Free energy of the Blume–Capel model on a two-dimensional net with coordination 3 and 4

The infinite net has sites A, B and C in each cell (x,y). The bonds are A–A(0,1), A–B, B–C, B–C(−1,0), B–C(0,−1) and their translates, where a bare letter means cell 0. Each site has a spin σ = +1, 0 or −1. The Boltzmann weight has a factor (1/2)^(σᵢσⱼ) for each bond and 2^(σᵢ²) for each site. Z sums these weights on a box of N sites with free boundaries. Bound p = lim (ln Z)/N, which is −βf per site.

Bounds are rounded outwards (lower ones down, upper ones up). Gaps and percentages come from the printed numbers.

Label sublattices by y mod 2, and give the states +, 0, − independent probabilities (2/7, 4/21, 11/21) on A₀; (3/4, 3/20, 1/10) on A₁; (1/34, 3/34, 15/17) on B₀; (1/79, 4/79, 74/79) on B₁; (35/39, 1/13, 1/39) on C₀; (37/41, 3/41, 1/41) on C₁. By Gibbs–Bogoliubov, p is at least any state's entropy plus its mean log weight, here 0.5337 − 0.8952 ln(1/2) + 0.8951 ln 2, so p ≥ 1.7746.

Order the sites by y, then x, then letter, and write the weight as a product of one factor W per site, which depends on that site and on a few earlier ones, its shield. Summing over the last site turns its W into a number R(shield), and so on backwards, so each site multiplies Z by between min R and max R. Moving a positive factor from some sites in one W to their translates in another leaves p unchanged, and can make R more even. Each site is numbered 0, and its shield 1, 2, … is the first k of its list, but always includes those before the semicolon, with which it interacts.
A: A(0,−1); C(−1,0), C(0,−1), C(1,−1), A(1,−1), A(−1,0), C(2,−1)
B: A, C(−1,0), C(0,−1); C(1,−1), A(1,−1), C(2,−1), A(−1,0)
C: B; C(1,−1), A, A(1,−1), C(2,−1), C(−1,0), A(−1,0)
Shield states are listed up to reversing all spins.

With nothing moved, only the sites that interact with site 0 matter.
A: W = (1/2)^(−σ₀² + σ₀σ₁), so R(+) = 2 + 4 = 6, R(0) = 2×2 + 1 = 5.
B: W = (1/2)^(−σ₀² + σ₀σ₁ + σ₀σ₂ + σ₀σ₃), so R(+++) = 1/4 + 1 + 16 = 69/4, R(++0) = R(+0+) = R(0++) = 1/2 + 1 + 8 = 19/2, R(+0−) = R(+−0) = R(0+−) = R(000) = 2×2 + 1 = 5, and otherwise R = 6.
C: W = (1/2)^(−σ₀² + σ₀σ₁), so R(+) = 2 + 4 = 6, R(0) = 2×2 + 1 = 5.
Hence 5 × 5 × 5 ≤ e^(3p) ≤ 6 × 69/4 × 6, and 1.609 ≤ p ≤ 2.144.

At k = 1, move factors from 1 of A to 0 of A; 1 of B to 0 of A; 2 of B to 0 of C; 3 of B to 0 of C and 1 of C to 0 of B.
A: W = (1/2)^(−σ₀² + σ₀σ₁) · (5/4)^(σ₀² − σ₁²) · (4/3)^(σ₀²), so R(+) = 4/3 + 4/5 + 16/3 = 112/15, R(0) = 2×10/3 + 1 = 23/3.
B: W = (1/2)^(−σ₀² + σ₀σ₁ + σ₀σ₂ + σ₀σ₃) · (3/4)^(σ₁²) · (4/5)^(−σ₀² + σ₂² + σ₃²), so R(+++) = 3/20 + 12/25 + 48/5 = 1023/100, R(++0) = R(+0+) = 279/40, R(++−) = R(+−+) = R(+−−) = 3/5 + 12/25 + 12/5 = 87/25, R(+00) = 87/16, R(+0−) = R(+−0) = 18/5, R(0++) = 186/25, R(0+0) = R(00+) = 29/5, R(0+−) = 96/25, R(000) = 6.
C: W = (1/2)^(−σ₀² + σ₀σ₁) · (5/4)^(2σ₀² − σ₁²), so R(+) = 5/4 + 4/5 + 5 = 141/20, R(0) = 2×25/8 + 1 = 29/4.
Hence 112/15 × 87/25 × 141/20 ≤ e^(3p) ≤ 23/3 × 1023/100 × 29/4, and 1.736 ≤ p ≤ 2.115.

At k = 3, move factors from 1 of A to 0 of A; 2 of B to 0 of C; 1,3 of A to 3,0 of C; 1,2 of B to 0,2 of A; 1,3 of B to 0,3 of A; 2,3 of B to 0,2 of C and 1,3 of C to 0,1 of B.
A: W = (1/2)^(−σ₀² + σ₀σ₁) · (12/11)^(σ₀² − σ₁²) · (6/5)^(σ₀σ₂ + σ₁σ₃) · (4/3)^(σ₀σ₃), so R(+++) = 301/50, R(++0) = 109/20, R(++−) = 3/4 + 55/72 + 100/27 = 1127/216, R(+0+) = 63/10, R(+00) = 71/12, R(+0−) = 35/6, R(+−+) = 4/3 + 11/10 + 108/25 = 1013/150, R(+−0) = 131/20, R(+−−) = 953/144, R(0++) = 322/55, R(0+0) = 299/55, R(0+−) = 889/165, R(00+) = 61/11, R(000) = 59/11.
B: W = (1/2)^(−σ₀² + σ₀σ₁ + σ₀σ₂ + σ₀σ₃) · (5/6)^(σ₁σ₂ + σ₂²) · (3/4)^(σ₁σ₃) · (4/5)^(σ₂σ₃) · (9/8)^(σ₀σ₁), so R(+++) = 6.460, R(++0) = 6.023, R(++−) = 6.575, R(+0+) = 6.505, R(+00) = 5.681, R(+0−) = 6.704, R(+−+) = 5.326, R(+−0) = 5.028, R(+−−) = 4.800 + 1.067 + 0.948 = 6.815, R(0++) = 6.333, R(0+0) = R(000) = 2×0.8333 + 3.3333 ≈ 5.000, R(0+−) = 5.208, R(00+) = 6.000.
C: W = (1/2)^(−σ₀² + σ₀σ₁) · (6/5)^(σ₀² − σ₀σ₃) · (5/4)^(σ₀σ₂) · (8/9)^(σ₁σ₃), so R(+++) = 762/125, R(++0) = 317/50, R(++−) = 27/4, R(+0+) = 1552/225, R(+00) = 7, R(+0−) = 1449/200, R(+−+) = 8, R(+−0) = 199/25, R(+−−) = 162/125 + 9/8 + 45/8 = 4023/500, R(0++) = 1451/250, R(0+0) = 148/25, R(0+−) = 31/5, R(00+) = 147/25, R(000) = 2×12/5 + 1 = 29/5.
Hence, rounding outwards, 1127/216 × 5.000 × 29/5 ≤ e^(3p) ≤ 1013/150 × 6.815 × 4023/500, and 1.673 ≤ p ≤ 1.972.

Next, arbitrary moved factors are optimized for each side separately, the lower one by a local search. The upper bound is then the Markov entropy decomposition, which replaces the entropy per site by that of a site given its shield. Gaps are relative to Δ = p − 1.5607, the gain over uniformly random states, which is 0.306 at the midpoint of the best bounds.
k | shield states | p ≥ | p ≤ | gap/Δ | time
1 | 18 | 1.745 | 2.080 | 109% | 0.1 s
2 | 24 | 1.748 | 2.021 | 89% | 0.1 s
3 | 42 | 1.785 | 1.916 | 43% | 0.2 s
4 | 123 | 1.827 | 1.897 | 23% | 0.2 s
5 | 366 | 1.837 | 1.890 | 17% | 0.3 s
6 | 1,095 | 1.854 | 1.881 | 8.8% | 2 s
7 | 3,282 | 1.855 | 1.879 | 7.8% | 26 s

Adding C(0,−1) for A and A for C at k = 3 divides the gap by 2.1, while adding C(2,−1) for A, A(−1,0) for B and A(−1,0) for C at k = 7 removes 11% of it. The table's lower bounds first beat the product state's at k = 3. The Bethe approximation, 1.8759, is not excluded by the bounds. At k = 5, the upper bound is 2.144 with nothing moved, 2.080 with one-site factors, 1.898 with pairs, 1.891 with triples and 1.890 with four-site factors, as with all factors.

The local distribution that attains the k = 7 upper bound has, uncertified, ⟨σᵢσⱼ⟩ = −0.477 and ⟨σᵢ²⟩ = 0.885, against −0.537 and 0.895 in the product state. With the weight 2^(σᵢ²) changed to w^(σᵢ²), the bounds on p are these.
w | product state ≥ | k = 5 ≥ | k = 5 ≤
5/4 | 1.366 | 1.450 | 1.487
3/2 | 1.520 | 1.602 | 1.640
5/3 | 1.612 | 1.681 | 1.731
2 | 1.774 | 1.837 | 1.890
5/2 | 1.977 | 2.033 | 2.091
3 | 2.146 | 2.195 | 2.258
5 | 2.631 | 2.664 | 2.737